Delsarte–Yudin bounds for 119 particles on the sphere S⁴ with the Gaussian core exp(−3r²)

N = 119 classical particles lie on the unit sphere in ℝ⁵, and r is the chord between two. The energy E sums exp(−3r²) over all 7021 pairs, and E₀ is its minimum.

Bounds are rounded outwards (lower ones down, upper ones up). Gaps come from the printed bounds, and shares of the gap are rounded so that they add up.

With t = x·y = 1 − r²/2, a pair has f(t) = exp(6t − 6). The zonal polynomials of S⁴ are P₁ = t, P₂ = (5t² − 1)/4, P₃ = (7t³ − 3t)/4, P₄ = (21t⁴ − 14t² + 1)/8, P₅ = (33t⁵ − 30t³ + 5t)/8, P₆ = (429t⁶ − 495t⁴ + 135t² − 5)/64, P₇ = (715t⁷ − 1001t⁵ + 385t³ − 35t)/64, … By the addition theorem, each structure factor S_k = 1 + (2/119) Σ_pairs P_k(t) is a sum of squares. For h = Σ c_k P_k,
E = 7080.5 c₀ − 59.5 h(1) + Σ_pairs (f − h) + 59.5 Σ_(k≥1) c_k S_k,
so E₀ ≥ 7080.5 c₀ − 59.5 h(1) if h ≤ f and c₁, c₂, … ≥ 0.

Where should h touch f? The uniform moments are ⟨t^j⟩ = 0, 1/5, 0, 3/35, 0, 1/21, 0, 1/33, 0, … If S₁ to S_m vanished, a particle's 118 partners would have Σ t^j = 119⟨t^j⟩ − 1 = −1, 114/5, −1, 46/5, −1, 14/3, −1, 86/33, −1, … up to j = m. Rule m, the Gauss or Radau quadrature for these sums, puts w partners at each root t of a polynomial. As f's derivatives are nonnegative, its Hermite interpolant there is an h ≤ f. Each has c_k ≥ 0, and proves E₀ ≥ 59.5 Σ w f. The last column is the rule's own 1 + Σ w P_(m+1)(t), which no real configuration can make negative. All entries are calculated from the unrounded t and w.
m | polynomial | t (w) | f(t) | lower bound | S_(m+1)
1 | 118t + 1 | −0.008 (118) | 0.002356 | 16 | −28
2 | (t + 1)(585t − 109) | −1 (19.38), 0.186 (98.62) | 6.144×10⁻⁶, 0.007581 | 44 | −31
3 | 565t² + 20t − 109 | −0.457 (57.76), 0.422 (60.24) | 0.0001595, 0.03116 | 112.2 | −13
4 | (t + 1)(763t² − 178t − 109) | −1 (5.66), −0.279 (66.84), 0.512 (45.5) | 6.144×10⁻⁶, 0.0004650, 0.05357 | 146.8 | −13
5 | 693t³ + 70t² − 277t − 10 | −0.667 (25.95), −0.036 (61.29), 0.602 (30.75) | 4.518×10⁻⁵, 0.001999, 0.09201 | 175.7 | −6.1
6 | (t + 1)(267t³ − 49t² − 89t + 7) | −1 (2.13), −0.533 (35.67), 0.077 (55.33), 0.640 (24.86) | 6.144×10⁻⁶, 0.0001010, 0.003929, 0.1155 | 183.95 | −5.3
7 | 207t⁴ + 60t³ − 118t² − 20t + 7 | −0.788 (11.54), −0.352 (39.89), 0.183 (46.01), 0.667 (20.55) | 2.186×10⁻⁵, 0.0003006, 0.007422, 0.1359 | 187.301 | −1.2
8 | (t + 1)(231t⁴ + 36t³ − 126t² − 12t + 7) | −1 (0.62), −0.728 (14.68), −0.303 (39.31), 0.204 (43.52), 0.672 (19.87) | 6.144×10⁻⁶, 3.135×10⁻⁵, 0.0004017, 0.008444, 0.1393 | 187.579 | 2.8
At m = 9, 66t⁵ + 165t⁴ − 90t² − 10t + 5 has a root outside (−1, 1). Rule 8 has S₁₀ = 6.3, S₁₁ = −2.4, S₁₂ = −1.4, S₁₃ = 1.4, S₁₄ = 1.7.

For an explicit h of degree 6, round the nodes to −1, −0.5, −0.5, 0.1, 0.1, 0.6, 0.6 (doubled where h is tangent). Calculated unrounded and shown to 6 decimals, f's divided differences are
order 0: 0.000006, 0.000123, 0.000123, 0.004517, 0.004517, 0.090718, 0.090718
order 1: 0.000235, 0.00074, 0.007322, 0.027099, 0.172403, 0.544308
order 2: 0.001012, 0.010969, 0.032963, 0.290607, 0.74381
order 3: 0.009052, 0.036656, 0.234222, 0.906407
order 4: 0.025094, 0.179606, 0.611077
order 5: 0.09657, 0.392247
order 6: 0.184798
h = 0.000006 + 0.000235(t + 1) + 0.001012(t + 1)(t + 0.5) + 0.009052(t + 1)(t + 0.5)² + 0.025094(t + 1)(t + 0.5)²(t − 0.1) + 0.09657(t + 1)(t + 0.5)²(t − 0.1)² + 0.184798(t + 1)(t + 0.5)²(t − 0.1)²(t − 0.6)
= 0.002346 + 0.017203t + 0.038249t² + 0.048121t³ + 0.158264t⁴ + 0.318328t⁵ + 0.184798t⁶
= 0.032362 + 0.113618 P₁ + 0.182206 P₂ + 0.192863 P₃ + 0.141521 P₄ + 0.07717 P₅ + 0.027569 P₆.
Here f − h = (t + 1)(t + 0.5)²(t − 0.1)²(t − 0.6)² f⁽⁷⁾(ξ)/5040 ≥ 0, h(1) = 0.767309 and E₀ ≥ 183.4.

Rule 8 violates S₁₁ ≥ 0. Linear programs go further, with h ≤ f proved in interval arithmetic.
degree | k > 8 held at S_k ≈ 0 | nearest shells t (w) with w ≥ 0.01, uncertified | lower bound | next S_k ≤ −0.002 (k ≤ 26) | seconds
11 | 11 | −0.281 (37.6), 0.21 (42.67), 0.672 (19.75) | 187.607 | S₁₂ = −3.1 | 0.07
12 | 11, 12 | −0.17 (25.92), 0.227 (39.3), 0.674 (19.44) | 187.657 | S₁₃ = −1.6 | 0.07
13 | 11, 12, 13 | −0.024 (20.49), 0.252 (33.18), 0.675 (19.15) | 187.688 | S₁₈ = −0.053 | 0.08
18 | 11, 12, 13, 18 | −0.026 (20.51), 0.251 (33.29), 0.675 (19.15) | 187.689 | S₂₁ = −0.15 | 0.09
26 | 11, 12, 13, 18, 21 | −0.016 (20.05), 0.253 (32.84), 0.675 (19.14) | 187.689 | – | 0.1

The best of 577 numerical descents has, numerically, 119 inequivalent sites, with t from −0.935 to 0.774. Its verified energy gives 187.689 ≤ E₀ ≤ 188.184. Random positions average 243.79, so the correlation energy (the amount that the upper bound saves) is 55.61. Relative to the correlation energy, the gap is 310% at degree 1, 259% at 2, 137% at 3, 74% at 4, 22% at 5, 7.6% at 6, 1.6% at 7, 1.1% at 8, 1.0% at 11, 0.95% at 12, 0.89% at 13, 0.89% at 18 and 0.89% at 26.

Of the remaining gap of 0.495, Σ (f − h) supplies 52.0% (all shares are uncertified, and from unrounded values). Here the trial's pairs are assigned to the relaxed optimum's nearest shell in t:
r | partners, relaxed | partners, trial | share of gap
0.806 | 19.1 | 19.92 | 40.7%
1.222 | 32.8 | 31.8 | 6.5%
1.425 | 20.1 | 18.69 | 0.3%
1.589 | 3.42 | 12.59 | under 0.1%
1.656 | 27.9 | 19.04 | 0.2%
1.814 | 8.30 | 9.55 | 0.4%
1.917 | 6.31 | 6.42 | 3.9%
The S_k supply 48.0%, with 10.6% from those that the next table leaves out. Forbidding P_k at degree 26 adds the last column to the relative gap. A 0 means zero within the solvers' tolerance.
k | c_k | relaxed S_k | trial S_k | share of gap | loss
1 | 0.118 | 0 | 4.1×10⁻⁷ | under 0.1% | 335%
2 | 0.195 | 0 | 3.6×10⁻⁵ | 0.1% | 285%
6 | 0.0446 | 0 | 0.0098 | 5.3% | 19%
7 | 0.0144 | 0 | 0.049 | 8.5% | 5.1%
8 | 0 | 0.00092 | 0.83 | 0% | 0
9 | 0 | 4.1 | 3.4 | 0% | 0
10 | 0 | 2.8 | 1.8 | 0% | 0
11 | 0.00294 | 0 | 0.47 | 16.5% | 0.11%
12 | 0.00149 | 0 | 0.39 | 7.0% | 0.15%

No slack term can exceed the gap, so a ground state has S₁ ≤ 0.495/(59.5c₁) ≤ 0.071, or |Σx| ≤ 3.0.